Making a bootstrap see the offset charge of a loop of three Josephson junctions

Superconducting islands 1 and 2 and the ground, 0, are joined by the junctions 1–0, 1–2 (area 0.75) and 2–0. A junction of the default area, 1, has capacitance C and Josephson energy 0.5, in units of e²/2C. H = 4(n − g)ᵀc⁻¹(n − g) + V, where c is the capacitance matrix in units of C, nⱼ = −i ∂/∂φⱼ counts Cooper pairs, with no cut-off, the offset charges are g = (0.3, 0.75), and
  V = −0.5 cos φ₁ − 0.5 cos φ₂ − 0.375 cos(φ₁ − φ₂).
Bound the ground energy E₀.

Bounds, including those on the charging energy, ε and the shift, are rounded outwards (lower ones down, upper ones up). Gaps and percentages come from the printed numbers.

Here c = [1.75, −0.75; −0.75, 1.75], so the charging energy at g = 0 is 2.8n₁² + 2.4n₁n₂ + 2.8n₂². With the offsets it is 2.8n₁² + 2.4n₁n₂ + 2.8n₂² − 3.48n₁ − 4.92n₂ + 2.367. With uⱼ = exp(iφⱼ), n − g has the same commutators as n, so squares alone can't prove more than the ground energy at g = 0. But charges are integers, which makes each of these products P nonnegative:
  n₁(n₁ − 1), n₂(n₂ − 1), (n₁ + n₂ − 1)(n₁ + n₂ − 2), (n₁ − n₂)(n₁ − n₂ + 1)

Subtracting
  0.8n₁(n₁ − 1) + 0.5n₂(n₂ − 1)
leaves the charging energy 2n₁² + 2.4n₁n₂ + 2.3n₂² − 2.68n₁ − 4.42n₂ + 2.367, which is at least 0.218 for all real n. Its offset can only raise the energy, so E₀ ≥ 0.218 + min ε, where ε is the local energy of any exp F under 2n₁² + 2.4n₁n₂ + 2.3n₂² + V. Take
  F = 0.22 cos φ₁ + 0.19 cos φ₂ + 0.19 cos(φ₁ − φ₂)
  ∂₁F = −0.22 sin φ₁ − 0.19 sin(φ₁ − φ₂)
  ∂₂F = −0.19 sin φ₂ + 0.19 sin(φ₁ − φ₂)
  ε = −0.12421 − 0.09971 cos φ₁ − 0.09644 cos φ₂ + 0.0484 cos 2φ₁ + 0.05016 cos(φ₁ + φ₂) − 0.06416 cos(φ₁ − φ₂) + 0.041515 cos 2φ₂ + 0.03344 cos(2φ₁ − φ₂) + 0.03971 cos(φ₁ − 2φ₂) + 0.034295 cos(2φ₁ − 2φ₂)
A sum of squares proves ε ≥ −0.32, so E₀ ≥ −0.102. On the charge states (0, 0), (0, 1), (0, 2), (1, 0), (1, 1),
  H = [2.367, −0.25, 0, −0.25, 0; −0.25, 0.247, −0.25, −0.1875, −0.25; 0, −0.25, 3.727, 0, −0.1875; −0.25, −0.1875, 0, 1.687, −0.25; 0, −0.25, −0.1875, −0.25, 1.967],
and the vector (0.13, 1, 0.08, 0.17, 0.17) gives E₀ ≤ 0.123.

Level L imposes ⟨O†O⟩ ≥ 0 on products of up to L of V's exponentials, or up to L − 1 and one charge, and ⟨O†PO⟩ ≥ 0 on products of up to L − 1. The duals are checked exactly. The gap is the distance to the best upper bound, relative to the shift E₀(g) − E₀(0) ≈ 0.219.

L | free moments | lower bound without P | with P | gap | seconds
1 | 20 | −0.25 | −0.11 | 0.93 | 0.03
2 | 98 | −0.1276 | 0.0886 | 0.020 | 0.3
3 | 248 | −0.125905 | 0.092895 | 8.2×10⁻⁵ | 7

A trial state with all |nⱼ| ≤ 15 gives E₀ ≤ 0.092913. At g = 0, the last bound without P and a similar trial state put E₀(0) in [−0.125905, −0.125888], so the shift lies in [0.218783, 0.218818]. At level 2 the heaviest term with P is about 1.0 O†PO, with P = n₁(n₁ − 1) and O ≈ 1 − 0.1u₁⁻¹, rounded to tenths and without any smaller terms.

kept at level 2 (selected cases) | lower bound | part of the full gain
no P | −0.1276 | 0%
only ⟨P⟩ ≥ 0 | 0.0360 | 75.7%
only single islands' P | 0.0886 | 100%
only P = n₁(n₁ − 1) | 0.0512 | 82.7%
only P = n₂(n₂ − 1) | −0.0021 | 58.0%
only P = (n₁ + n₂ − 1)(n₁ + n₂ − 2) | −0.1235 | 1.9%
everything | 0.0886 | 100%

The last optimum without P has ⟨n⟩ = g, and its least ⟨P⟩ is ⟨n₁(n₁ − 1)⟩ = −0.18, which no integer charge allows.

As the first offset varies, with the products P shifted to follow it:

g₁ | E₀, from level 2 and a trial state
0 | [0.0225, 0.0263]
0.2 | [0.0201, 0.0237]
0.4 | [0.1965, 0.2019]
0.6 | [0.3880, 0.3962]
0.8 | [0.2004, 0.2069]